A sum of squares for three coupled anharmonic coordinates

A particle in three dimensions has H = −∇² + V with V = 2x⁴ + 2x²y² + 2x²z² + y⁴/2 + y²z²/2 + 9x² + z²/2 (ħ²/2m = 1). E₀ is its lowest energy. Enclose E₀ between a sum of squares and a Gaussian.

Bounds are rounded outwards (lower ones down, upper ones up). Gaps and percentages come from the rounded numbers as printed.

For any real vector field W, H = ΣAᵢ†Aᵢ + U with Aᵢ = ∂ᵢ + Wᵢ and U = V + div W − |W|². So E₀ ≥ min U.

W = (2x/3, 2y/3, 2z/3) has div W = 2 and |W|² = 4x²/9 + 4y²/9 + 4z²/9, so
  U = 2x⁴ + 2x²y² + 2x²z² + y⁴/2 + y²z²/2 + 77x²/9 − 4y²/9 + z²/18 + 2
    = 2(x² + y²/4 − 1/9)² + (3/8)(y² − 4/9)² + x²y² + 2x²z² + y²z²/2 + 9x² + z²/18 + 154/81
and E₀ ≥ 154/81 > 1.901.

W = (33x/10, y, 7z/10) has div W = 5 and |W|² = 1089x²/100 + y² + 49z²/100, so
  U = 2x⁴ + 2x²y² + 2x²z² + y⁴/2 + y²z²/2 − 189x²/100 − y² + z²/100 + 5
    = 2(x² + 9y²/20 − 199/400)² + (19/200)(y² − 11/20)² + x²y²/5 + 2x²z² + y²z²/2 + x²/10 + z²/100 + 3581/800
and E₀ ≥ 3581/800 > 4.476.

Upper bound. Let ψ² be Gaussian with variances (α, β, δ) and mean 0, so that its kinetic energy is 1/(4α) + 1/(4β) + 1/(4δ). Here ⟨V⟩ = 6α² + 2αβ + 2αδ + 3β²/2 + βδ/2 + 9α + δ/2. With α = 3/20, β = 2/5 and δ = 3/5, E₀ ≤ (5/3 + 5/8 + 5/12) + (27/200 + 3/25 + 9/50 + 6/25 + 3/25 + 27/20 + 3/10) = 773/150 < 5.154.

So 4.476 ≤ E₀ ≤ 5.154, a gap of 13% of the zero-point energy. Numerically (uncertified) E₀ ≈ 5.1088. On the same scale the lower bounds 1.901 and 4.476 miss it by 63% and 12%, and the upper by 0.88%.